Where are the electrons of Yb⁶⁰⁺?

Yb⁶⁰⁺ (neon-like ytterbium) has 10 electrons and a fixed nucleus, with H = Σᵢ(−½∇ᵢ² − 70/rᵢ) + W (continuum, nonrelativistic, atomic units), where W sums 1/rᵢⱼ over 45 pairs. Let n count the electrons within R of the nucleus. Bound ⟨n⟩ in an exact ground state, of energy E, for R = 0.03, 0.075 and 0.12 bohr.

Bounds are rounded outwards (lower ones down, upper ones up). The gap and percentages come from the printed numbers.

The Hartree–Fock determinant 1s² 2s² 2p⁶ ¹S gives E ≤ −9201.6. So for any number t, a lower bound L on H + tn gives, in the ground state, t⟨n⟩ ≥ L − E ≥ L + 9201.6. Smearing the 10 electrons to Gaussians of width s lowers their repulsion, and their difference from a screening charge (charges q shaped like exp(−r²/a²)) has a positive Coulomb energy. Dropping that square gives Onsager's inequality W ≥ Σᵢu(rᵢ) − D, with u(r) = maxₛ[Σq erf(r/√(a² + s²))/r − 1/(√(2π)s)] and D = ΣΣqq′/√(π(a² + a′²)). That leaves independent electrons, whose lowest levels we add up. At t = 0, (q, a) = (1.44, 0.02), (3.82, 0.052), (4.71, 0.094) gives D ≤ 627.50 (the unrounded sum of self-energies near 41.4, 112, 94.2 and cross terms near 111, 79.6, 189). At a few radii, with one term for each Gaussian and the smeared electron's self-energy last, adding the terms as rounded:

r | best s | u(r) | screened charge 70 − ru
0.01 | 0.015 | 62 + 79 + 56 − 27 = 170 | 68.3
0.02 | 0.017 | 52 + 75 + 55 − 23 = 159 | 66.8
0.05 | 0.027 | 27.8 + 59.0 + 50.0 − 14.8 = 122.0 | 63.9
0.1 | 0.047 | 14.3 + 36.5 + 38.7 − 8.5 = 81.0 | 61.9
0.2 | 0.10 | 7.2 + 18.9 + 22.6 − 4.0 = 44.7 | 61.1

Lower bounds on the filled levels of −½∇² − 70/r + u are 1s² −2294.03, 2s² −518.52, 2p⁶ −507.87, so E ≥ −8672.32 − 627.50 ≥ −9299.9. That gap, 98.3 or 1.1% of the upper bound's size, gets divided by t, so t can't be small, while a large t distorts the atom.

The term tn is a barrier of radius R for t > 0, which bounds the count from below, and a well for t < 0, which bounds it from above. The screening is refitted each time. The table has the best t of a round series, and, if that gives information, a smaller and a larger one.

R | t | L | count
0.03 | 300 | −8720.4 | ≥ 1.60
0.03 | 700 | −8001.2 | ≥ 1.71
0.03 | 1500 | −6763.6 | ≥ 1.62
0.03 | −300 | −9917.0 | ≤ 2.39
0.03 | −700 | −10805.0 | ≤ 2.30
0.03 | −1500 | −12885.6 | ≤ 2.46
0.075 | 100 | −8725.7 | ≥ 4.75
0.075 | 200 | −8214.9 | ≥ 4.93
0.075 | 500 | −7027.6 | ≥ 4.34
0.075 | −100 | −9934.2 | ≤ 7.33
0.075 | −200 | −10620.1 | ≤ 7.10
0.075 | −500 | −12910.5 | ≤ 7.42
0.12 | 70 | −8679.5 | ≥ 7.45
0.12 | 150 | −8003.9 | ≥ 7.98
0.12 | 300 | −6920.1 | ≥ 7.60
0.12 | −200 | −11153.6 | ≤ 9.76
0.12 | −500 | −14032.4 | ≤ 9.67
0.12 | −1000 | −18923.1 | ≤ 9.73

For the barrier of height 150 and radius 0.12, (q, a) = (1.5, 0.021), (3.55, 0.054), (4.92, 0.11) gives D ≤ 562.54 and, per electron, the lower bounds 1s² −2155.60, 2s² −408.92, 2p⁶ −385.38, so H + tn ≥ −7441.32 − 562.54 ≥ −8003.9. Hence ⟨n⟩ ≥ (−8003.9 + 9201.6)/150 ≥ 7.98. Keeping the screening of t = 0 would give only 7.96.

For the well of depth 500 and radius 0.12, (q, a) = (1.5, 0.02), (3.98, 0.051), (4.52, 0.081) gives D ≤ 696.16 and, per electron, the lower bounds 1s² −2782.18, 2p⁶ −974.21, 2s² −963.29, so H + tn ≥ −13336.20 − 696.16 ≥ −14032.4. Hence ⟨n⟩ ≤ (−14032.4 + 9201.6)/(−500) ≤ 9.67.

Taking the best rows, and that the count lies between 0 and 10:

R | subshells with ⟨r⟩ < R | determinant's count | certified count | enclosed charge 70 − ⟨n⟩
0.03 | 1s | 1.98 | 1.71 to 2.30 | 67.70 to 68.29
0.075 | 1s | 5.99 | 4.93 to 7.10 | 62.90 to 65.07
0.12 | 1s 2s 2p | 8.97 | 7.98 to 9.67 | 60.33 to 62.02

The intervals span 30%, 36% and 19% of the determinant's counts. On average at most 2.02 electrons lie beyond 0.12 bohr, and at least 0.33 do.